Two-electron density-matrix bounds for quartet ZnP at 3.6 Å, (5e, 7o)

The bond is stretched from 2.46 to 3.6 Å. H is the Coulomb Hamiltonian of 5 electrons in the 7 natural orbitals of a ⁴A₂ CASSCF/cc-pVDZ solution, with 20 inner orbitals (11 a₁, 1 a₂, 4 b₁, 4 b₂) kept full. This finite model is defined by its integrals in double precision, and its lower bounds say nothing about the continuum.

Orbitals (C2v labels):
1 (a₁): Zn 4sσ
2 (b₁), 3 (b₂): P 3pπ
4 (a₁): P 3pσ
5 (b₁), 6 (b₂): Zn 4pπ
7 (a₁): Zn 4pσ

The determinant Φ with occupations |2111000⟩ and unpaired spins up lies at −2118.5524 hartree. E is H's lowest quartet eigenvalue, in millihartree (mEh) from there, and −E will be called the correlation energy. How closely does each positivity condition bound E, and what does it forbid?

Energy bounds are rounded outwards (lower ones down, upper ones up). The gaps and percentages that follow come from the printed numbers, and are rounded up where marked ≤ and down where marked ≥.

⟨H⟩ is linear in the one- and two-electron density matrices (the moments), so its minimum under conditions that every state obeys is a lower bound, here certified in interval arithmetic. The minimizing moments are called the optimum. With annihilators a, occupations n = a†a and their total N, ⟨B†B⟩ ≥ 0 for any linear combination B of monomials aa (D), a†a† (Q) or a†a (G). For aaa (T1) or a†aa (T2), the three-electron terms cancel in ⟨B†B + BB†⟩ ≥ 0. With S_z = S = 3/2, the sum rules are ⟨X(N↑ − 4)⟩ = ⟨X(N↓ − 1)⟩ = ⟨XS₊⟩ = 0 for X = 1 or a†a. They fix 6 ↑↑, 4 ↑↓ and 0 ↓↓ electron pairs, and 3, 18 and 15 hole pairs. The 503 distinct moments fill blocks of these sizes.
operators | A₁ | A₂ | B₁ | B₂
D, Q, ΔS_z = 0 | 17 | 8 | 12 | 12
D, Q, ΔS_z = ±1 | 5 | 4 | 6 | 6
G, ΔS_z = 0 | 34 | 16 | 24 | 24
G, ΔS_z = ±1 | 17 | 8 | 12 | 12
T1, ΔS_z = ±1/2 | 39 | 36 | 36 | 36
T1, ΔS_z = ±3/2 | 7 | 12 | 8 | 8
T2, ΔS_z = ±1/2 | 138 | 108 | 122 | 122
T2, ΔS_z = ±3/2 | 39 | 36 | 36 | 36

H couples Φ by V = 71 mEh to a function with occupations |0111200⟩ that lies Δ = 431 above it, so those two alone reach about Δ/2 − √(V² + Δ²/4) = −11. Full CI (64 ⁴A₂ functions) gives a state Ψ with the leading weights |2111000⟩ 0.938, |0111200⟩ 0.020, |0111020⟩ 0.020, |0111002⟩ 0.017, |1111001⟩ 0.0020, |0112001⟩ 0.0014 and occupations 1.880, 1.000, 1.000, 0.999, 0.041, 0.041, 0.038. Ψ proves E ≤ −31.7671 and is numerically exact, so a lower bound's gap to that is its own slack. Among cheaper upper bounds, CISD (33 functions) gives −31.7617 and CISDT (57 functions) gives −31.7670, with excitations counted by orbital occupations.

In the ladder, Pauli caps each spin orbital at one electron. An eigenvalue is the least value of a condition's mean square over B with coefficients of norm 1, and the last column has those below −10⁻⁵ of the next two conditions, at each optimum.
conditions | E ≥ | gap | gap over −E | seconds | eigenvalues
D | −648 | 616.2329 | 1940% | 0.2 | Q −1.5, G −3.3
D+Pauli | −460 | 428.2329 | 1348% | 0.2 | Q −0.50, G −1.8
DQ | −94.2 | 62.4329 | 197% | 0.3 | G −0.55, T1 −0.33
DG | −31.7720 | 0.0049 | 0.015% | 0.6 | Q −0.00001, T1 −0.00002
DQG | −31.7709 | 0.0038 | 0.012% | 0.6 | T1 −0.00001, T2 −0.00003
DQG+T1 | −31.7688 | 0.0017 | 0.0054% | 1.0 | T2 −0.00001
DQG+T2 | −31.7673 | 0.0002 | ≤ 0.00063% | 5.8 | –
DQG+T1+T2 | −31.7673 | 0.0002 | ≤ 0.00063% | 7.6 | –

D alone lets orbital 1 [Zn 4sσ] hold 2.44 electrons, and Pauli closes 31% of the D gap.

The D+Pauli optimum violates Q, for example on orbitals 1 [Zn 4sσ] and 6 [Zn 4pπ]. For B = a†₁↑a†₆↑, B†B = (1−n₁↑)(1−n₆↑) = 1 − n₁↑ − n₆↑ + n₁↑n₆↑ has the mean 0.038 in Ψ, but −0.471 in that optimum. In all, Q closes 85% of the D+Pauli gap. Imposing this inequality alone gives E ≥ −458, or 0.5% of the gain from Q. All of Q on these 2 orbitals gives E ≥ −403, or 16% of that gain.

The DQ optimum violates G, for example on orbitals 1 [Zn 4sσ] and 4 [P 3pσ]. For B = a†₁↑a₄↓, B†B = (1−n₁↑)n₄↓ = n₄↓ − n₁↑n₄↓ has the mean 0.001 in Ψ, but −0.191 in that optimum. In all, G closes 99.99% of the DQ gap. Imposing this inequality alone gives E ≥ −93.9, or 0.5% of the gain from G. All of G on these 2 orbitals gives E ≥ −93.5, or 1.1% of that gain.

The DG optimum violates Q, for example on orbitals 2, 3 [P 3pπ]. For B = a†₂↑a†₃↑, B†B = (1−n₂↑)(1−n₃↑) = 1 − n₂↑ − n₃↑ + n₂↑n₃↑ has the rounded mean 0.000000 in Ψ, but −0.000011 in that optimum. In all, Q closes 22% of the DG gap. Imposing this inequality alone gives E ≥ −31.7717, or 27% of the gain from Q. All of Q on these 2 orbitals gives E ≥ −31.7717, or 27% of that gain.

The DQG optimum violates T1, for example on orbitals 1 [Zn 4sσ], 2, 3 [P 3pπ], 4 [P 3pσ] and 5, 6 [Zn 4pπ]. Take B₁ = a₄↑a₁↓a₁↑, B₂ = a₅↓a₄↑a₂↑, B₃ = a₆↓a₄↑a₃↑ and B₄ = a₄↓a₄↑a₁↑ (braces are anticommutators).
rounded mean of | Ψ | DQG
{B₁†, B₁} = n₁↑n₁↓n₄↑ + (1−n₁↑)(1−n₁↓)(1−n₄↑) = 1 − n₁↑ − n₁↓ − n₄↑ + n₁↑n₁↓ + n₁↑n₄↑ + n₁↓n₄↑ | 0.937843 | 0.937831
{B₂†, B₂} = n₂↑n₄↑n₅↓ + (1−n₂↑)(1−n₄↑)(1−n₅↓) | 0.019713 | 0.019719
{B₃†, B₃} = n₃↑n₄↑n₆↓ + (1−n₃↑)(1−n₄↑)(1−n₆↓) | 0.019713 | 0.019719
{B₄†, B₄} = n₁↑n₄↑n₄↓ + (1−n₁↑)(1−n₄↑)(1−n₄↓) | 0.000231 | 0.000218
{B₁†, B₂} = −[n₄↑ + (1−n₄↑)]a†₁↑a†₁↓a₅↓a₂↑ = −a†₁↑a†₁↓a₅↓a₂↑ | −0.000173 | −0.000161
{B₁†, B₃} = −[n₄↑ + (1−n₄↑)]a†₁↑a†₁↓a₆↓a₃↑ = −a†₁↑a†₁↓a₆↓a₃↑ | −0.000173 | −0.000161
{B₁†, B₄} = −[n₁↑n₄↑ − (1−n₁↑)(1−n₄↑)]a†₁↓a₄↓ = (1 − n₁↑ − n₄↑)a†₁↓a₄↓ | 0.012655 | 0.012651
{B₂†, B₃} = [n₄↑ + (1−n₄↑)]a†₂↑a†₅↓a₆↓a₃↑ = a†₂↑a†₅↓a₆↓a₃↑ | 0.000000 | 0.000000
{B₂†, B₄} = [n₄↑ + (1−n₄↑)]a†₂↑a†₅↓a₄↓a₁↑ = a†₂↑a†₅↓a₄↓a₁↑ | −0.000736 | −0.000734
{B₃†, B₄} = [n₄↑ + (1−n₄↑)]a†₃↑a†₆↓a₄↓a₁↑ = a†₃↑a†₆↓a₄↓a₁↑ | −0.000736 | −0.000734
For B = B₁ − 3B₂ − 3B₃ − 69B₄, the last column gives ⟨B†B + BB†⟩ = 0.937831 + 9×0.019719 + 9×0.019719 + 4761×0.000218 + 6×0.000161 + 6×0.000161 − 138×0.012651 + 18×0.000000 − 414×0.000734 − 414×0.000734 = −0.020987, against 0.038746 in Ψ. In all, T1 closes 55% of the DQG gap. Imposing this 4×4 block alone gains next to nothing. All of T1 on these 6 orbitals gives E ≥ −31.7702, or 33% of the gain from T1.

T2 closes 95% of the DQG gap. Its eigenvalue −0.00003 at that optimum belongs to B = 0.50 a†₁↓a₄↓a₄↑ + 0.34 n₁↓a₇↑ − 0.32 n₄↓a₇↑ − 0.30 n₄↑a₇↑ + 0.28 a†₄↓a₇↑a₁↓ + …

The optima's moments, here and above, are uncertified. In this selection, n with no arrow counts both spins, and S is an orbital's spin.
rounded mean of | Ψ | DQG+T1+T2 | DQG+T1 | DQG | DQ
n₁ | 1.880 | 1.880 | 1.880 | 1.880 | 1.086
n₂, n₃ | 1.000 | 1.000 | 1.000 | 1.000 | 0.999
n₄ | 0.999 | 0.999 | 0.999 | 0.999 | 0.888
n₅, n₆ | 0.041 | 0.041 | 0.041 | 0.041 | 0.437
n₇ | 0.038 | 0.038 | 0.038 | 0.038 | 0.153
a†₅↑a†₅↓a₁↓a₁↑ | −0.136 | −0.136 | −0.136 | −0.136 | −0.011
a†₇↑a†₇↓a₁↓a₁↑ | −0.126 | −0.126 | −0.126 | −0.126 | −0.013
a†₆↑a†₆↓a₅↓a₅↑ | 0.021 | 0.021 | 0.021 | 0.021 | 0.001
S₂·S₃ | 0.250 | 0.250 | 0.250 | 0.250 | 0.182
S₂·S₄ | 0.249 | 0.249 | 0.249 | 0.249 | 0.170

So −31.7673 ≤ E ≤ −31.7671. CISD provably holds at least 31.7617/31.7709 ≥ 99.9% of the correlation energy by DQG, and 31.7617/31.7673 ≥ 99.9% by DQG+T1+T2.